H beside a point charge of −0.25 at a separation of 15, lowest π state: a lower bound from the local energy, built term by term

An electron moves around two fixed point charges on the z axis: A, of charge 1, at z = −7.5, and B, of charge −0.25, at z = 7.5. Its distances are a from A and b from B. E is the lowest level with angular momentum 1 about the z axis. In atomic units, without the constant Coulomb energy between A and B,
  H = −∇²/2 + V, with V = 1/(4b) − 1/a.
A large variational calculation gives E ≈ −0.108858 (computed), and the continuum for this symmetry starts at 0. The task is to prove a lower bound without a basis set.

The configurations are |a − b| ≤ 15 ≤ a + b. Let c = (a² + b² − 225)/(2ab), the cosine of the angle between the directions to A and B. The lowest state is unique and has no nodes beyond those that its symmetry forces, so it is χ times a function of a and b, where χ = x + iy. As ∇²χ = 0, ∇²(χf) = χΔf, where Δf = ∇²f + 2∇χ·∇f/χ. Then
  |∇a|² = 1, |∇b|² = 1, ∇a·∇b = c, Δa = 4/a, Δb = 4/b.

The local energy of φ = χ exp(−S) is
  W = Hφ/φ = V + ΔS/2 − |∇S|²/2.
For any state ψ of this form, integration by parts gives ⟨ψ|H − W|ψ⟩ = ∫|∇ψ − ψ∇φ/φ|²/2 ≥ 0, so E ≥ inf W (Barta's inequality). Here S must be finite inside the region. It may have cusps, but no kink across a surface, which would add a delta function to W. W is concave in the coefficients of S, so optimizing them is a convex problem with one constraint for each configuration, and only a few constraints are active. Adding a multiple of f to S changes W at the rate Δf/2 − ∇S·∇f. It can raise the best bound by at most its coefficient times the sum of these rates, weighted by the active constraints' Lagrange multipliers. Limits are for ε → 0⁺. Where W diverges, the constraint is that its leading coefficient is not negative, and the rates are those of that coefficient. The rates use the printed coefficients. Multipliers and optimized values are only computed. The multipliers add up to 1, apart from those where W diverges, and negligible ones are left out. “Proved” means that W ≥ the bound, with its denominators cleared, was verified rigorously for all configurations by Bernstein subdivision. Proved bounds are rounded down, and the gaps and their percentages come from the bounds and E as printed.

Start with S = αa + βb, for which
  W = (2α − 1)/a + (8β + 1)/(4b) − α²/2 − β²/2 − αβc.
With β = −0.018 and α = 0.502, E ≥ −0.1172 is proved, which leaves a gap of 0.0083 to the computed E.
At the optimum, the active constraints are:
  (1) a = 1/ε, b = 1/ε + 15 (far away, on the axis, on the side of A): W → −α²/2 − αβ − β²/2, multiplier 0.58
  (2) a = 1.7, b = 13.3 (between A and B, on the side of A): W = −α²/2 + αβ − β²/2 + 20α/17 + 20β/133 − 2575/4522, multiplier 0.42
Constraint (2) lies on a = 7.5 + 0.5ℓ, b = 7.5 − 0.5ℓ for some ℓ, where
  W = −(α − β)²/2 + 2(2α − 1)/(15 + ℓ) + (8β + 1)/(2(15 − ℓ)).

Each new term comes from a scan of simple ones, with constants sized from the variational wave function. Every candidate in turn is added, with all the coefficients roughly optimized, and one is picked by how much of the gap it closes, with a penalty for a long Δf. The other candidates shown are sampled afterwards, favouring those that gain, but leaving out any that beat it or nearly tie. Pairs of the candidates shown are tried too, though some may be skipped. A pair is kept only if it looks clearly better than those tried that include the term picked and have no tiny coefficient. The search also tries dropping a term that it added earlier, or changing any constant in it. These tries are reported only when they are adopted.

Round 1. About 45 candidates are tried for a term γf, including these:
  f = (a − b)³, Δf = −12a²/b + 48a + 12b²/a − 48b − 12ac + 12bc.
  f = ln(5 + b), Δf = 4/(b(5 + b)) − 1/(5 + b)².
  f = a/(20 + b), Δf = 4/(a(20 + b)) − 4a/(b(20 + b)²) − 2c/(20 + b)² + 2a/(20 + b)³.
  f = (a − b)², Δf = 20 − 8a/b − 8b/a − 4c.
With all the coefficients optimized again:
  f | rates at (1), (2) | weighted sum | best γ | bound
  (a − b)³ | 0, −140 | −59 | −0.0000068 | −0.1166
  ln(5 + b) | 0, 0.035 | 0.015 | 0.77 | −0.1102
  a/(20 + b) | 0, 0.020 | 0.0084 | 1.1 | −0.1091
  (a − b)² | 0, 4.3 | 1.8 | 0.00027 | −0.1165
Keep a/(20 + b), so that S = αa + βb + γa/(20 + b).
With γ = 1.06, β = −0.0064 and α = 0.4703, E ≥ −0.10908 is proved, which leaves a gap of 0.00022.
At the optimum, the active constraints are:
  (1) a = 4.26, b = 15.92 (on the side of A): multiplier 0.95
  (2) a = 2, b = 13 (between A and B, on the side of A): multiplier 0.05

Round 2. About 40 candidates are tried for a term δf, including these:
  f = ln(25 − a + b), Δf = −4/(a(25 − a + b)) + 4/(b(25 − a + b)) + 2(c − 1)/(25 − a + b)².
  f = a²/(30 + a²), Δf = 60(150 + a²)/(30 + a²)³.
  f = b²/(300 + b²), Δf = 10/(300 + b²) − 18b²/(300 + b²)² + 8b⁴/(300 + b²)³.
  f = ln(10 + a²), Δf = 10/(10 + a²) − 4a²/(10 + a²)².
  f = ab/(20 + a + b), Δf = 4a/(b(20 + a + b)) + 4b/(a(20 + a + b)) + 2c/(20 + a + b) − 2a(3 + c)/(20 + a + b)² − 2b(3 + c)/(20 + a + b)² + 4ab(1 + c)/(20 + a + b)³.
  f = ln(100 + b²), Δf = 10/(100 + b²) − 4b²/(100 + b²)².
  f = ln(20 + a + b), Δf = 4/(a(20 + a + b)) + 4/(b(20 + a + b)) − 2(1 + c)/(20 + a + b)².
With all the coefficients optimized again:
  f | rates at (1), (2) | weighted sum | best δ | bound
  ln(25 − a + b) | −0.00074, 0.0033 | −0.00054 | −0.20 | −0.108968
  a²/(30 + a²) | −0.0095, 0.065 | −0.0058 | −0.017 | −0.109009
  b²/(300 + b²) | −0.0019, 0.023 | −0.00066 | −0.062 | −0.109032
  ln(10 + a²) | −0.018, 0.17 | −0.0086 | −0.011 | −0.109010
  ab/(20 + a + b) | −0.017, 0.17 | −0.0077 | −0.010 | −0.109004
  ln(100 + b²) | −0.0045, 0.063 | −0.0011 | −0.041 | −0.109032
  ln(20 + a + b) | −0.0024, 0.033 | −0.00063 | −0.15 | −0.108992
Keep ln(25 − a + b), so that S = αa + βb + γa/(20 + b) + δ ln(25 − a + b).
With δ = −0.2, γ = 1.1, β = −0.00122 and α = 0.4638, E ≥ −0.108969 is proved, which leaves a gap of 0.00011.
At the optimum, the active constraints are:
  (1) a = 4.3, b = 17.7 (on the side of A): multiplier 0.75
  (2) a = 3.35, b = 11.65 (between A and B, on the side of A): multiplier 0.25

Round 3. About 35 candidates are tried for a term ηf, including these:
  f = (a − b)²/(300 + (a − b)²), Δf = 600(67500 − 2175a² + 4350ab − 2175b² − a⁴ + 4a³b − 6a²b² + 4ab³ − b⁴)/(ab(300 + a² − 2ab + b²)³).
  f = a/(a + b), Δf = 4/(a(a + b)) − 2(3 + c)/(a + b)² − 4a/(b(a + b)²) + 4a(1 + c)/(a + b)³.
  f = ln(1000 + b²), Δf = 10/(1000 + b²) − 4b²/(1000 + b²)².
  f = ln(5 + b).
  f = ln(a² + b²), Δf = 12(75 + a² + b²)/(a² + b²)².
With all the coefficients optimized again:
  f | rates at (1), (2) | weighted sum | best η | bound
  (a − b)²/(300 + (a − b)²) | −0.00740, 0.0244 | 0.00055 | 0.026 | −0.108956
  a/(a + b) | −0.0011, −0.0060 | −0.0023 | −0.012 | −0.108945
  ln(1000 + b²) | −0.00571, 0.0148 | −0.00058 | −0.073 | −0.108927
  ln(5 + b) | −0.011, 0.039 | 0.0015 | 0.036 | −0.108924
  ln(a² + b²) | −0.027, 0.12 | 0.0098 | 0.0054 | −0.108928
Some of their pairs, including the one that looked best, as ηf + ζg:
  f | g | best η, ζ | bound
  a/(a + b) | ln(a² + b²) | 0.037, 0.020 | −0.108898
  (a − b)²/(300 + (a − b)²) | ln(1000 + b²) | 0.019, −0.067 | −0.108922
  ln(5 + b) | ln(a² + b²) | 0.23, −0.030 | −0.108909
  (a − b)²/(300 + (a − b)²) | ln(5 + b) | 0.022, 0.041 | −0.108914
Keep a/(a + b) and ln(a² + b²), so that S = αa + βb + γa/(20 + b) + δ ln(25 − a + b) + ηa/(a + b) + ζ ln(a² + b²).
With ζ = 0.02, η = 0.038, δ = −0.419, γ = 0.768, β = 0.00162 and α = 0.46506, E ≥ −0.108899 is proved, which leaves a gap of 0.000041.
At the optimum, the active constraints are:
  (1) a = 4.68, b = 14.67 (on the side of A): multiplier 0.761
  (2) a = 5, b = 20 (on the axis, on the side of A): multiplier 0.19
  (3) a = 0.4, b = 15.4 (on the axis, on the side of A): multiplier 0.02
  (4) a = 1/ε, b = 1/ε + 15 (far away, on the axis, on the side of A): W → −α²/2 − αβ − β²/2, multiplier 0.02
  (5) a = 6.5, b = 8.5 (between A and B, on the side of A): multiplier 0.009

Round 4. About 20 candidates are tried for a term κf, including these:
  f = ln(30 + a²), Δf = 10/(30 + a²) − 4a²/(30 + a²)².
  f = (a − b)³.
  f = (a − b)²/(50 + (a − b)²), Δf = 100(11250 − 925a² + 1850ab − 925b² − a⁴ + 4a³b − 6a²b² + 4ab³ − b⁴)/(ab(50 + a² − 2ab + b²)³).
  f = ln(16 + a − b), Δf = 4/(a(16 + a − b)) − 4/(b(16 + a − b)) + 2(c − 1)/(16 + a − b)².
  f = a²/(100 + a²), Δf = 10/(100 + a²) − 18a²/(100 + a²)² + 8a⁴/(100 + a²)³.
One more from the sample is left out, because its weighted sum of rates is unreliable.
With all the coefficients optimized again:
  f | rates at (1), (2), (3), (4), (5) | weighted sum | best κ | bound
  ln(30 + a²) | −0.010, −0.014, 0.15, 0, −0.042 | −0.0076 | −0.0040 | −0.108882
  (a − b)³ | −110, 200, 3300, 0, −36 | 20 | 0.00000023 | −0.108897
  (a − b)²/(50 + (a − b)²) | 0.0011, −0.0060, −0.097, 0, 0.12 | −0.0012 | −0.00083 | −0.108898
  ln(16 + a − b) | −0.055, 0.3, 4.9, 0, −0.081 | 0.11 | 0.000083 | −0.108895
  a²/(100 + a²) | −0.0027, −0.0043, 0.046, 0, −0.015 | −0.0021 | −0.014 | −0.108883
Keep ln(30 + a²), so that S = αa + βb + γa/(20 + b) + δ ln(25 − a + b) + ηa/(a + b) + ζ ln(a² + b²) + κ ln(30 + a²).
With κ = −0.004, ζ = 0.017, η = 0.009, δ = −0.407, γ = 0.851, β = 0.00159 and α = 0.465063, E ≥ −0.108883 is proved, which leaves a gap of 0.000025.

In all, S = 0.465063a + 0.00159b + 0.851a/(20 + b) − 0.407 ln(25 − a + b) + 0.009a/(a + b) + 0.017 ln(a² + b²) − 0.004 ln(30 + a²)
gives E ≥ −0.108883. The gap is 0.30% of the first one, and 0.023% of the binding energy. Optimized, all the terms give −0.108882, and leaving out one that was added earlier would give:
  without a/(20 + b): −0.10913
  without ln(25 − a + b): −0.108956
  without a/(a + b): −0.108883
  without ln(a² + b²): −0.108913